Ground state of 27 particles with the Riesz repulsion 1/r⁴ in a hard-walled ball

27 identical classical particles are confined to the ball ρ ≤ 1 in 3 dimensions. Each of the 351 pairs adds v = 1/r⁴, with r the straight-line distance. Enclose the lowest energy E₀ over all configurations.

Bounds are rounded outwards (lower ones down, upper ones up). Gaps come from the printed bounds.

The tangent in r² at r = 1.44 gives v ≥ 0.6977 − 0.22432r² (rounded outwards). All points lie in a ball of squared radius 1, so Σ_pairs r² ≤ 729, and E₀ ≥ 81.

The best of 600 numerical descents (point group C2), with its particles grouped by ρ, and with distances and energies from the unrounded positions:
particles | ρ | nearest r | Σv within
1 | 0.001 | 0.999 | 0
26 | 1 | 0.67 to 0.72 | 313.94
Pairs between rows add 26.00. The total, verified and rounded up, gives E₀ ≤ 340.0.

Let K(x, x′) = Σ_m K_m(ρ, ρ′) P_m(cos γ), with Legendre polynomials of the angle γ at the centre. If each K_m is a positive semidefinite form in a few functions of ρ, then Σ_ij K, with i = j included, is a sum of squares. Subtracting it and sharing the one-body terms among the pairs gives E₀ ≥ 351 min [v − 2K(x, x′) + W(x) + W(x′)] with W = −K(x, x)/26. With functions adapted to the trial configuration above, a semidefinite program picks K at sampled positions, and the minimum is then bounded rigorously on small cells that cover all positions. Its dual, the relaxed optimum, is a pair distribution that no configuration need have. The table gives its (uncertified) particle count and mean ρ in zones cut midway between the rows above. Gaps are relative to 27a|v′(a)| = 499, with a = 0.682 the median nearest distance.
functions for m = 0, 1, … | relaxed optimum | lower bound | gap | seconds
3 1 1 1 | 0.01 at 0.24, 26.99 at 1 | 201 | 28% | 5.9
4 2 2 1 1 1 | 1 at ≈0, 26 at 1 | 297.6 | 8.5% | 6.1
5 3 2 2 2 1 1 1 | 1 at ≈0, 26 at 1 | 331.0 | 1.8% | 7.0
5 4 3 3 2 2 2 1 1 1 1 | 1 at ≈0, 26 at 1 | 332.2 | 1.6% | 7.1
6 5 4 4 3 3 3 2 2 1 2 1 1 | 1 at ≈0, 26 at 1 | 332.8 | 1.4% | 6.4

A harmonic costs nothing on a thin shell where its own sum vanishes. On the trial's largest row, the unrounded angles give Σ_ij P_m(cos γ) = 0.0006, 0.004, 0.12, 0.13, 0.33, 0.45, 1.35, 20.44, 126.83, 46.08, 10.11, 2.75 for m = 1 to 12. Of the best kernel's gap of 7.2 (with shares from unrounded values), 41% is the trial's Σ_ij K, led by m = 8 (17%), m = 5 (6%), m = 7 (5%) and m = 6 (4%). Passing from sampled positions to whole cells loses 4%, and the rest is pairs above the minimum.

The number n of particles with ρ < 0.5 is 1 in the trial and 1 in the best kernel's relaxed optimum. Once n is fixed, pairs with two, one or no particles there can have separate minima. For n = 1 a new kernel gives 26 × 0.89 + 325 × 0.9512 ≥ 332.2. One more kernel is made for n = 0 and one for n = 2 to 27 together (21 s in all), and each n takes the best bound from any kernel, the earlier ones included:
n | E, at least
0 | 343.8
1 | 332.8
2 | 338.9
3 | 349.8
4 to 27 | 361.5
Bounds above 340.0 rule out all but n = 1 and 2 for a ground state. In all, 332.8 ≤ E₀ ≤ 340.0, a gap of 1.4% against the tangent's 52%.